Sturmian bounds for BeH₄⁷⁺ as a piece of the body-centred cubic lattice

Nuclei 1–5, of charges 4, 1, 1, 1, 1, are fixed at (0,0,1), (0,2,1), (1,1,0), (2,2,1) and (3,3,2), in units of 0.5/√3. An electron in ℝ³, at distances r₁, …, r₅ from them, has H = −½Δ − 4/r₁ − 1/r₂ − 1/r₃ − 1/r₄ − 1/r₅ in atomic units. We enclose its ground energy E.

Bounds are rounded outwards (lower ones down, upper ones up), and the ratios Mv/v up for E's lower bound and down for its upper one. Gaps and percentages of −E come from the printed bounds.

The point group is C₁, and no two sites are equivalent. The table gives the distances Rᵢⱼ, the potential of the other charges Zⱼ, and ⟨H⟩ (rounded up) in each nucleus's own 1s orbital. Distances, overlaps and matrices are shown rounded, but used unrounded.
site | to 1 | to 2 | to 3 | to 4 | to 5 | Σ Zⱼ/Rᵢⱼ | 1s energy
1 | 0 | 0.577 | 0.5 | 0.816 | 1.26 | 5.75 | −13.5
2 | 0.577 | 0 | 0.5 | 0.577 | 0.957 | 11.7 | −6.49
3 | 0.5 | 0.5 | 0 | 0.5 | 1 | 13.0 | −6.60
4 | 0.816 | 0.577 | 0.5 | 0 | 0.5 | 10.6 | −6.32
5 | 1.26 | 0.957 | 1 | 0.5 | 0 | 7.22 | −5.46
Site 1 gives E ≤ −13.5, and merging all 8 units of charge gives E ≥ −32.

In the inner product of −½Δ + k²/2, k/rᵢ = Σₙ Pᵢₙ/n, where Pᵢₙ projects on the n² Sturmians of shell n about site i (hydrogen orbitals, all with exponent k). So H ≥ −k²/2 exactly when K = Σ ZᵢPᵢₙ/n is at most k (Birman–Schwinger). Past shell N, replacing 1/n by 1/(N+1) raises K and gives a lower bound on E, while replacing it by 0 gives an upper bound. As Σₙ Pᵢₙ = 1, either leaves a finite matrix.

For N = 1, K ≤ 4 + ½Σ ZᵢPᵢ₁, and that sum's nonzero eigenvalues are those of Mᵢⱼ = S(Rᵢⱼ)Zⱼ, with the overlap S(R) = (1+kR)e^(−kR). For a positive v, the top one lies between the least and greatest (Mv)ᵢ/vᵢ (Collatz–Wielandt). At k = 6.1, S(0.5) = 0.192, S(0.577) = 0.134, S(0.816) = 0.041, S(0.957) = 0.020, S(1) = 0.016 and S(1.26) = 0.0040. Here are M and a v:
M | 1 | 2 | 3 | 4 | 5 | v | Mv/v
1 | 4 | 0.134 | 0.192 | 0.041 | 0.004 | 2 | 4.186
2 | 0.534 | 1 | 0.192 | 0.134 | 0.020 | 1 | 2.415
3 | 0.767 | 0.192 | 1 | 0.192 | 0.016 | 1 | 2.934
4 | 0.164 | 0.134 | 0.192 | 1 | 0.192 | 1 | 1.846
5 | 0.016 | 0.020 | 0.016 | 0.192 | 1 | 1 | 1.260
So K ≤ 4 + 4.186/2 ≤ 6.1, and E ≥ −18.605.
For the upper bound, K ≥ Σ ZᵢPᵢ₁. At k = 4.3, S(0.5) = 0.367, S(0.577) = 0.291, S(0.816) = 0.135, S(0.957) = 0.083, S(1) = 0.072 and S(1.26) = 0.029. Here are M and a v:
M | 1 | 2 | 3 | 4 | 5 | v | Mv/v
1 | 4 | 0.291 | 0.367 | 0.135 | 0.029 | 6 | 4.302
2 | 1.164 | 1 | 0.367 | 0.291 | 0.083 | 2 | 5.186
3 | 1.468 | 0.367 | 1 | 0.367 | 0.072 | 3 | 4.302
4 | 0.539 | 0.291 | 0.367 | 1 | 0.367 | 1 | 5.916
5 | 0.115 | 0.083 | 0.072 | 0.367 | 1 | 0 | –
So K reaches 4.302 ≥ 4.3, and E ≤ −9.245.

More shells, with k tuned, give these bounds in interval arithmetic.
N | functions | tail 8/(N+1) | lower | upper | gap/(−E) | time
1 | 5 | 4 | −18.3 | −9.4 | 64% | 60 ms
2 | 25 | 8/3 | −15.4 | −11.7 | 27% | 40 ms
3 | 70 | 2 | −14.6 | −12.8 | 13% | 60 ms
4 | 150 | 8/5 | −14.26 | −13.39 | 6.3% | 90 ms
6 | 455 | 8/7 | −14.07 | −13.75 | 2.3% | 0.5 s
8 | 1020 | 8/9 | −14.02 | −13.86 | 1.2% | 2.2 s
10 | 1925 | 8/11 | −13.988 | −13.902 | 0.62% | 8.9 s
From N = 6 to 10 the gap falls like N^−2.6. The upper bound passes site 1's −13.5 by N = 6. An uncertified Ritz calculation in 269 Gaussians gives −13.955.

A cut only misprices the weight beyond it. Here, uncertified, are the N = 10 trial state's weights ⟨Pᵢₙ⟩ in percent, the Gaussians' ⟨1/rᵢ⟩ = −∂E/∂Zᵢ, and the same derivative of the N = 2 lower bound.
site | n=1 | 2 | 3 | 4 | 5 | 6 | n>6 | ⟨1/rᵢ⟩ | at N=2
1 | 87.5 | 10.9 | 1.3 | 0.1 | 0.1 | <0.1 | 0.1 | 3.92 | 4.80
2 | 14.5 | 39.4 | 26.9 | 6.7 | 4.1 | 2.2 | 6.2 | 1.92 | 2.13
3 | 22.2 | 43.8 | 19.2 | 5.3 | 2.8 | 1.8 | 4.9 | 2.20 | 2.35
4 | 4.7 | 20.7 | 33.7 | 18.0 | 7.1 | 4.3 | 11.5 | 1.40 | 1.79
5 | 0.2 | 2.7 | 12.3 | 25.6 | 22.2 | 10.2 | 26.8 | 0.864 | 1.64
So ⟨−½Δ⟩ ≈ −13.95 + 4×3.92 + 1.92 + 2.20 + 1.40 + 0.864 ≈ 8.1. Cutting only some sites from 6 shells to 2 drops the lower bound from −14.07 to −14.63 for {5} (4.0% of −E), −14.34 for {4} (1.9%), −14.22 for {2} (1.1%), −14.19 for {3} (0.86%) and −14.08 for {1} (0.072%).

Taking one nucleus away, with the others fixed, releases its repulsion less the rise in E:
removed | N | new E | repulsion lost | net energy released
1 | 10 | [−4.6048, −4.6023] | [23.006, 23.007] | [13.620, 13.710]
2 | 10 | [−12.136, −12.051] | [11.704, 11.705] | [9.76, 9.94]
3 | 8 | [−11.92, −11.75] | 13 | [10.76, 11.02]
4 | 8 | [−12.64, −12.50] | [10.631, 10.632] | [9.14, 9.37]
5 | 8 | [−13.129, −13.049] | [7.223, 7.224] | [6.28, 6.46]
Losing nucleus 1 provably releases most among these.